Branching on symmetry in a 2-RDM bound: 5 electrons in 5 orbitals of the radical [SiH2]=[C]S

The radical CH₃SSi (SMILES [SiH2]=[C]S). Bond lengths in Å: Si–C 1.78; C–S 1.72. We keep 5 electrons in 5 atom-centred combinations of ROHF/def2-SVP orbitals of the doublet, and freeze the other 34. They are 1 = sp(C→S), 2 = sp(S→C), 3 = sp(C), 4 = p(Si), 5 = p(C).

H = Σ h_pq E_pq + ½ Σ (pq|rs)(E_pq E_rs − δ_qr E_ps), where E_pq = a_p†a_q + b_p†b_q, and a and b annihilate up and down electrons. Our bounds are for this finite model, defined by these rounded integrals, with h_pq = h_qp, (pq|rs) = (qp|rs) = (rs|pq) and all others zero. All energies are in millihartree.
h11 = −2323, h22 = −1788, h33 = −2074, h44 = −1150, h55 = −1945, h12 = −439, h13 = −123, h23 = −81, h45 = −50
(11|11) = 787, (11|22) = 441, (11|33) = 520, (11|44) = 242, (11|55) = 554, (22|22) = 598, (22|33) = 302, (22|44) = 184, (22|55) = 349, (33|33) = 580, (33|44) = 237, (33|55) = 482, (44|44) = 364, (44|55) = 244, (55|55) = 532
(12|12) = 19, (13|13) = 46, (14|14) = 2, (15|15) = 46, (23|23) = 8, (24|24) = 1, (25|25) = 4, (34|34) = 3, (35|35) = 55, (45|45) = 6
(11|12) = 26, (11|13) = 42, (11|23) = 7, (11|45) = −22, (22|12) = 36, (22|13) = 28, (22|23) = −20, (22|45) = 5, (33|12) = −3, (33|13) = 11, (33|23) = 26, (33|45) = −17, (44|12) = 3, (44|13) = −15, (44|23) = 3, (44|45) = −7, (55|12) = 1, (55|13) = 14, (55|23) = 11, (55|45) = −15
(12|13) = 7, (12|23) = −2, (13|23) = −4, (13|45) = −4, (14|15) = −7, (14|34) = 1, (14|35) = −6, (15|24) = −1, (15|25) = −3, (15|34) = −5, (15|35) = 24, (23|45) = −1, (24|25) = 1, (24|35) = −1, (25|35) = 1, (34|35) = −5

We want a narrow window on the energy E of the lowest doublet. Does symmetry help more than further positivity conditions? The variational 2-RDM (two-electron reduced density matrix) lower bound, or bootstrap, is a semidefinite program. Its unknowns are the one- and two-body moments (expectation values), and it minimizes ⟨H⟩ under conditions that the true state meets. The moments that it finds, the minimizer, need not be those of any state. They can be taken real, and averaged over spin rotations and the changes of orbitals' signs that leave H unchanged. For an open shell, averaging over rotations makes the program smaller but the bound weaker. We start with the sum rules ⟨N⟩ = 5, ⟨E_pq N⟩ = 5⟨E_pq⟩ and ⟨S²⟩ = ¾, and with ⟨O†O⟩ ≥ 0 for every O that removes two electrons (the P condition), adds two (Q) or moves one (G). Our plan from the start is to branch on a symmetry. In the first step we compare that with some cheap conditions, and then we set a target for the gap. At each later step we try further conditions, going on to larger ones, up to a limit, if none gains much. We shortlist them by their results, and from that list keep the cheapest that meets the target, or else the cheapest that gains at least nine tenths as much as the best.

For orbital 1, say, α1 = a1†a1, β1 = b1†b1, α1′ = 1 − α1, n1 = E11, m1 = 2 − n1, q1 = n1 − 1, S1 is its spin, and z1, s1 and d1 project on zero, single and double occupation. A configuration lists the number of electrons in each orbital. The upper bound comes from a trial state, here the lowest doublet eigenvector, at −6645.397. Its main configurations, with their weights rounded down, are 11210 41.5%, 20210 15.4%, 11201 15.3%, 02210 14.9%, 02201 6.7%, 20201 4.7%. Numbers are computed in floating point unless they are called proved. Proved bounds are rounded outwards. Unproved energies and gains can be off by 1 in their last digit, as we round them so that they add up. Working uses the printed numbers, an expectation value given without working uses the unrounded moments, and a 0 may be a small number rounded.

Step 1. P, Q and G give −6649.658, which leaves a gap of 4.261. We show a few of the moments, rounded, in units of 10⁻⁴. We mostly pick ones that differ a lot from the trial state's, or that a test below depends on.
moment | meaning | trial state | minimizer
m3 | holes in sp(C) | 228 | 684
q1m3 | excess electrons in sp(C→S) times holes in sp(C) | 18 | 55
S1·S2 | spin correlation of sp(C→S) and sp(S→C) | −4313 | −4374
S1·S5 | spin correlation of sp(C→S) and p(C) | 35 | 183
S4·S5 | spin correlation of p(Si) and p(C) | 0 | −333
E13 | an electron from sp(C) to sp(C→S) | −64 | 8
E54 | an electron from p(Si) to p(C) | 4400 | 4619
Against the trial state, the minimizer changes the terms of H that move no electrons by +1.10. Among the others, it saves most on moving an electron from p(Si) to p(C) (−3.62), then an electron from sp(C) to sp(C→S) (−2.31), then two electrons from sp(C→S) and sp(C) to p(C) (−1.55).

To find the numbered tests, we scan thousands of simple inequalities at the minimizer, and pick a few that it breaks, favouring short ones with a large estimated gain. For contrast, we sometimes add one that it meets.

(1) An odd number of electrons in sp(C→S), sp(S→C) and sp(C) leaves a net spin. With Y = q1 + q2 − m3 + 1 and T = S1 + S2 − S3, Y + 2Tz is odd, so its square is at least 1, and averaging over rotations gives 3Y² + 4T² ≥ 3.
⟨Y²⟩ = ⟨3 + 2 q1 + 2 q2 − m3 − s1 − s2 + 2 z3 + 2 q1q2 − 2 q1m3 − 2 q2m3⟩ = 30000 + 2(−127) + 2(121) − 684 − 5840 − 5844 + 2(135) + 2(−4144) − 2(55) − 2(−12) = 9516
⟨T²⟩ = ⟨¾ s1 + ¾ s2 + ¾ s3 + 2 S1·S2 − 2 S1·S3 − 2 S2·S3⟩ = ¾(5840) + ¾(5844) + ¾(414) + 2(−4374) − 2(17) − 2(0) = 291.5
⟨3Y² + 4T² − 3⟩ = 3(9516) + 4(291.5) − 30000 = −286, which is impossible. The trial state gives 64. Mixing in 286/350 ≈ 82% of the trial state would repair it, so alone it can close at most that much of the gap.

Erdahl's T2 condition is ⟨O†O + OO†⟩ ≥ 0 for any sum O of products of a creator followed by two annihilators. The three-body terms cancel. T2′ extends T2 by letting each of its two squares add its own single annihilators, on any of the same orbitals, to O. Braces limit O to some orbitals. Three sets in braces give the orbitals for each of O's three factors. Doublet or quartet limits O to that spin. We can ask that a few orbitals have a positive reduced density matrix, with only the electron numbers and spins that the other orbitals can complete. Its higher moments are new unknowns, shared with any other condition on those orbitals.
A condition's cost is its number of Lagrange multipliers: one for an equation or inequality, and r(r + 1)/2 for each spin block with r rows, which makes 1000 for P, Q and G. Its least eigenvalue is that of its matrix at the current minimizer, in the moments' units, with a row for each distinct product of operators. Its gain is the rise in the bound when we add it and solve again. A density matrix has a row for each allowed state. Higher moments are chosen to make the least eigenvalue as large as possible, even where kept conditions share them.
To search for good orbitals for a type of condition, we estimate the gains of many choices, solve with up to three of the most promising, and list the best. Other candidates may just take the orbitals of a numbered test. In all we solve with 12 conditions, and list 5.
condition | cost | least eigenvalue | gain
(1) alone | 1 | – | 0.070
density matrix of {4,5} | 15 | −12 | 0.662
doublet T2 on {1,2}†{3}{4,5} | 36 | −29 | 0.155
T2 on {4,5}†{3}{4,5} | 46 | −39 | 0.361
T2′ on {4,5} | 81 | −45 | 0.419

Now consider symmetry. Every term of H changes the number of electrons in {4,5} by an even amount, so an eigenstate can be taken to have a definite parity there, which is that of the number of singly occupied orbitals.
{4,5} is odd in the trial state, which requires 1 − s4 − s5 = 0. The minimizer has ⟨1 − s4 − s5⟩ = 10000 − 7280 − 3036 = −316, which shows that it mixes in the other parity.

We can add the density matrix of such a set with both parities, or branch: solve once with only its even states and once with only its odd ones, and take the lower of the two bounds.
orbitals | both parities | even | odd | gain
{4,5} | −6648.996 | −6619.207 | −6648.211 | 1.447
As planned, we branch on {4,5}, which gains more than the best of the conditions above, though we put a low cap on their cost. The density matrix with both parities already gives 0.662 of that gain. Adding all of T1 instead, as defined below, would gain 3.633 at a cost of 875. The even branch is already above the trial state, so only the odd one needs more work, and its gap is 2.814. We set a target of 0.3. From now on, a density matrix keeps only the states that can occur in that branch.

Step 2.
moment | meaning | trial state | minimizer
s2 | sp(S→C) singly occupied | 5754 | 5818
S1·S2 | spin correlation of sp(C→S) and sp(S→C) | −4313 | −4362
S1·S5 | spin correlation of sp(C→S) and p(C) | 35 | 173
S2·S5 | spin correlation of sp(S→C) and p(C) | −37 | −166
E13 | an electron from sp(C) to sp(C→S) | −64 | −72

(2) This tests the amplitude for moving two electrons from sp(C) to sp(C→S) and sp(S→C) with the T2′ operators u = q1a3, v = q2a3 and w = E32a1, writing (u,v) for ⟨u†v + vu†⟩.
(u,u) = ⟨1 − s1⟩ = 10000 − 5818 = 4182
(v,v) = ⟨1 − s2⟩ = 10000 − 5818 = 4182
(w,w) = ⟨½ − ½ q1 − ½ q2 + ½ q1q2 + ½ q1m3 + ½ q2m3 − 2 S2·S3⟩ = 5000 − ½(−148) − ½(152) + ½(−4180) + ½(17) + ½(−14) − 2(0) = 2909.5
(u,v) = ⟨q1q2⟩ = −4180
(u,w) = ⟨−½ E13E23⟩ = −½(395) = −197.5
(v,w) = ⟨−½ E13E23⟩ = −½(395) = −197.5
For O = 9u + 9v + w, (O,O) = 81(4182) + 81(4182) + 2909.5 + 162(−4180) + 18(−197.5) + 18(−197.5) = −3876.5, which is impossible. The trial state gives 764.

(3) An orbital that is empty or doubly occupied acts as a spin ½ (Anderson's pseudospin), which adding a pair flips. W = ¼[(n1 − 1)(n2 − 1) − (E12² + E21²)] is a product of the pseudospins of sp(C→S) and sp(S→C). It is ¼ or −¾ if neither is singly occupied, and otherwise 0. So W ≥ −¾(1 − s2).
⟨¾(1 − s2) + W⟩ = ⟨¾ − ¾ s2 + ¼ q1q2 − ½ E21²⟩ = 7500 − ¾(5818) + ¼(−4180) − ½(4168) = 7.5, so it holds. The trial state gives 17.7.

(4) This tests the spins and occupations of sp(C→S), sp(S→C) and p(C) with the T2 operators u = b2†a1a2, v = b1†a1a2 and w = b5†a1a5.
(u,u) = ⟨α1α2β2′ + α1′α2′β2⟩ = ⟨½ s2 + ⅔ S1·S2⟩ = ½(5818) + ⅔(−4362) = 1
(v,v) = ⟨α1β1′α2 + α1′β1α2′⟩ = ⟨½ s1 + ⅔ S1·S2⟩ = ½(5818) + ⅔(−4362) = 1
(w,w) = ⟨α1α5β5′ + α1′α5′β5⟩ = ⟨½ n5 − d5 + ⅔ S1·S5⟩ = ½(3023) − 128 + ⅔(173) ≈ 1499
(u,v) = ⟨b2†b1 − b2†b1α1 − b2†b1α2⟩ = ⟨−½ E21n2 + ½ E21m1⟩ = −½(5005) + ½(5009) = 2
(u,w) = ⟨−a2†b5†b2a5⟩ = ⟨⅔ S2·S5⟩ = ⅔(−166) ≈ −111
(v,w) = ⟨−a2†b5†b1a5⟩ = ⟨−⅙ E21n5 − ⅓ E51E25⟩ = −⅙(2842) − ⅓(−1448) = 9
For O = 17u − 5v + w, (O,O) = 289(1) + 25(1) + 1499 − 170(2) + 34(−111) − 10(9) = −2391, which is impossible. The trial state gives 973. So alone it can close at most 2391/3364 ≈ 71% of the gap.

A triangle inequality says that the probabilities of an occupation pattern on three spin orbitals and of its opposite have a nonnegative sum.
We solve with 18 conditions, and list 11.
condition | cost | least eigenvalue | gain
(3) alone | 1 | – | 0.000
(4) alone | 1 | – | 0.223
(2) with any coefficients | 6 | −24 | 0.507
quartet T2 on {2,3}†{1,3}{2,3} | 21 | −19 | 0.731
(2) for every choice of orbitals | 60 | – | 0.482
T2′ on {4,5} | 81 | 5.9 | 0.000
T2′ on {1,2} | 81 | −0.78 | 0.010
T2 on {1,2,5}†{1}{2,5} | 99 | −15 | 0.272
T2 on {1,2,3}†{2}{1,2,3} | 141 | −20 | 1.125
T2′ on {1,2,3}†{1}{2,3} | 192 | −22 | 1.182
all triangle inequalities | 240 | −2.4 | 0.010
We keep T2 on {1,2,3}†{2}{1,2,3}, and the gap falls to 1.689.

Step 3.
moment | meaning | trial state | minimizer
z3 | sp(C) empty | 112 | 133
S1·S5 | spin correlation of sp(C→S) and p(C) | 35 | 130
S2·S5 | spin correlation of sp(S→C) and p(C) | −37 | −127
S3·S5 | spin correlation of sp(C) and p(C) | 0 | 7
E13 | an electron from sp(C) to sp(C→S) | −64 | −65

(5) An odd number of electrons in sp(C→S), sp(S→C) and p(C) leaves a net spin. With Y = q1 + q2 + n5 − 1 and T = S1 + S2 + 2 S3 − S5, Y + 2Tz is odd, so 3Y² + 4T² ≥ 3.
⟨Y²⟩ = ⟨3 − 2 q1 − 2 q2 − n5 − s1 − s2 + 2 d5 + 2 q1q2 + 2 q1n5 + 2 q2n5⟩ = 7204
⟨T²⟩ = ⟨¾ s1 + ¾ s2 + 3 s3 + ¾ s5 + 2 S1·S2 + 4 S1·S3 − 2 S1·S5 + 4 S2·S3 − 2 S2·S5 − 4 S3·S5⟩ = 2051
⟨3Y² + 4T² − 3⟩ = 3(7204) + 4(2051) − 30000 = −184, which is impossible. The trial state gives 74. So alone it can close at most 184/258 ≈ 71% of the gap.

(6) The spin of p(C) can couple to sp(C) only while that holds one electron, and S3·S5 is −¾ in a singlet and ¼ in a triplet. So S3·S5 ≤ ¼ s3.
⟨¼ s3 − S3·S5⟩ = ¼(4) − 7 = −6, which is impossible. The trial state gives 1.1.

T1 is like T2, but for products of three annihilators.
We solve with 20 conditions, and list 10.
condition | cost | least eigenvalue | gain
(5) alone | 1 | – | 0.031
(6) for every choice of orbitals | 20 | – | 0.029
T2′ on {3}†{5}{1,3} | 58 | −8.8 | 0.031
(5) for every choice of orbitals | 60 | – | 0.031
T2′ on {3,5} | 81 | −7.5 | 0.025
T2 on {1,2}†{5}{1,2,3} | 99 | −23 | 0.260
quartet T2 on {1,3,5}†{1,3,4}{2,3,4} | 171 | −8.2 | 0.182
T1 on {1,2,3,5} | 220 | −30 | 0.602
quartet T2 on {1,2,3,4,5}†{1,3,5}{2,3,5} | 465 | −18 | 0.599
T1 on {1,3}{1,2,3,4}{1,2,4,5} | 510 | −35 | 0.826
We keep T1 on {1,3}{1,2,3,4}{1,2,4,5}, and the gap falls to 0.863.

Step 4.
moment | meaning | trial state | minimizer
S1·S2 | spin correlation of sp(C→S) and sp(S→C) | −4313 | −4324
S1·S5 | spin correlation of sp(C→S) and p(C) | 35 | 82
S2·S5 | spin correlation of sp(S→C) and p(C) | −37 | −89
E13 | an electron from sp(C) to sp(C→S) | −64 | −67
E51E53 | electrons from sp(C→S) to p(C) and from sp(C) to p(C) | −70 | −147
Against the trial state, the minimizer changes the terms of H that move no electrons by −0.62. Among the others, it saves most on moving two electrons from sp(C→S) and sp(C) to p(C) (−0.37), then an electron from sp(C) to sp(C→S) (−0.28), then an electron from p(Si) to p(C) (−0.12).

(7) This tests the amplitude for moving an electron from sp(C) to sp(C→S) with the T2 operators u = b1†a1a2, v = b2†a1a2, w = b3†a1a2 and x = b5†a2a5.
(u,u) = ⟨α1β1′α2 + α1′β1α2′⟩ = ⟨½ s1 + ⅔ S1·S2⟩ = 3
(v,v) = ⟨α1α2β2′ + α1′α2′β2⟩ = ⟨½ s2 + ⅔ S1·S2⟩ = 2
(w,w) = ⟨α1α2β3′ + α1′α2′β3⟩ = ⟨¼ − ¼ q1 − ¼ q2 + ¼ q1q2 + ¼ q1m3 + ¼ q2m3 + ⅓ S1·S2 + ⅓ S1·S3 + ⅓ S2·S3⟩ = 8
(x,x) = ⟨α2α5β5′ + α2′α5′β5⟩ = ⟨½ n5 − d5 + ⅔ S2·S5⟩ = 1304
(u,v) = ⟨b2†b1 − b2†b1α1 − b2†b1α2⟩ = ⟨−½ E21n2 + ½ E21m1⟩ = −1
(u,w) = ⟨b1†b3 − b1†b3α1 − b1†b3α2⟩ = ⟨⅙ E13 − ½ E13n1 − ⅓ E13q2 − ⅙ E23E12⟩ = −3
(u,x) = ⟨a1†b5†b1a5⟩ = ⟨−⅔ S1·S5⟩ = −55
(v,w) = ⟨b2†b3 − b2†b3α1 − b2†b3α2⟩ = ⟨⅙ E23 − ½ E23n2 − ⅓ E23q1 − ⅙ E13E21⟩ = −1
(v,x) = ⟨a5†b2†b5a1⟩ = ⟨⅙ E21n5 + ⅓ E51E25⟩ = −5
(w,x) = ⟨a1†b5†b3a5⟩ = ⟨⅙ E13n5 + ⅓ E53E15⟩ = −29
For O = 19u + 9v + 9w + x, (O,O) = 361(3) + 81(2) + 81(8) + 1304 + 342(−1) + 342(−3) + 38(−55) + 162(−1) + 18(−5) + 18(−29) = −1035, which is impossible. The trial state gives 773.

We solve with 15 conditions, and list 9.
condition | cost | least eigenvalue | gain
T2′ on {1,2} | 81 | 1.1 | 0.000
(7) for every choice of orbitals | 120 | – | 0.039
T2 on {1,2,3,5}†{2}{1,5} | 172 | −1.9 | 0.040
T1 on {1,2,3,5} | 220 | −8.0 | 0.106
density matrices of {1,2,3}, {1,2,5} and {1,3,5} | 238 | −2.3 | 0.481
all triangle inequalities | 240 | 1.3 | 0.000
quartet T2 on {1,2,5}†{1,2,3}{2,3,4,5} | 378 | −7.5 | 0.160
T2′ on {2,3,5}†{1,5}{2,5} | 480 | −7.7 | 0.174
T2 on {1,2,3,5}†{1,2}{1,5} | 484 | −5.3 | 0.079
We keep the density matrices of {1,2,3}, {1,2,5} and {1,3,5}, and the gap falls to 0.382.

Step 5.
moment | meaning | trial state | minimizer
S1·S4 | spin correlation of sp(C→S) and p(Si) | −10 | −48
S1·S5 | spin correlation of sp(C→S) and p(C) | 35 | 44
S2·S4 | spin correlation of sp(S→C) and p(Si) | 10 | 47
E54 | an electron from p(Si) to p(C) | 4400 | 4414
E53² | a pair from sp(C) to p(C) | −1741 | −1775

We solve with 12 conditions, and list 8.
condition | cost | least eigenvalue | gain
T2′ on {1,2} | 81 | 1.3 | 0.000
density matrices of {1,4,5}, {2,4,5} and {3,4,5} | 84 | −0.73 | 0.071
density matrices of {1,4,5}, {2,3,4}, {2,4,5} and {3,4,5} | 176 | −0.73 | 0.103
T2 on {1,2,3,4}†{3}{1,4,5} | 378 | −1.0 | 0.003
T2′ on {2,3,5}†{1,5}{2,5} | 480 | 0.61 | 0.000
T2′ on {2,3}†{2,3}{3,4,5} | 520 | −2.5 | 0.002
all of T1 | 875 | −6.0 | 0.155
quartet T2 | 1275 | −3.4 | 0.078
The last addition has cut the gain of T2′ on {2,3,5}†{1,5}{2,5} from 0.174 to 0.000. We keep the density matrices of {1,4,5}, {2,3,4}, {2,4,5} and {3,4,5}, and the gap falls to 0.279.

That meets the target. Without branching, the same additions and the density matrix of {4,5} with both parities would leave 0.527. For comparison, the odd branch would leave 0.483 with all of T1 at a cost of 875, or 0.023 with all of T2′ at a cost of 10455.

For the member of the multiplet with Sz = S, which S₊ annihilates, instead of the average over rotations, P, Q and G alone would cost 2795 and leave an energy gap of 1.781.

For the conditions that we kept, the Lagrange multipliers write H as a constant plus terms with nonnegative expectation values (a sum-of-squares certificate, too long to print). Rounding them and the trial state, checking in exact arithmetic and rounding the result outwards proves that the even branch is at least −6619.207, and that −6645.676 ≤ E ≤ −6645.396.
Evaluating the certificate in the trial state shows where the remaining gap is, rounded so as to add up: 0.016 in P, 0.007 in Q, 0.058 in G, 0.069 in T1 on {1,3}{1,2,3,4}{1,2,4,5}, 0.075 in the density matrices of {1,2,3}, {1,2,5} and {1,3,5} and 0.054 in the density matrices of {1,4,5}, {2,3,4}, {2,4,5} and {3,4,5}. The other conditions have under 0.001 each.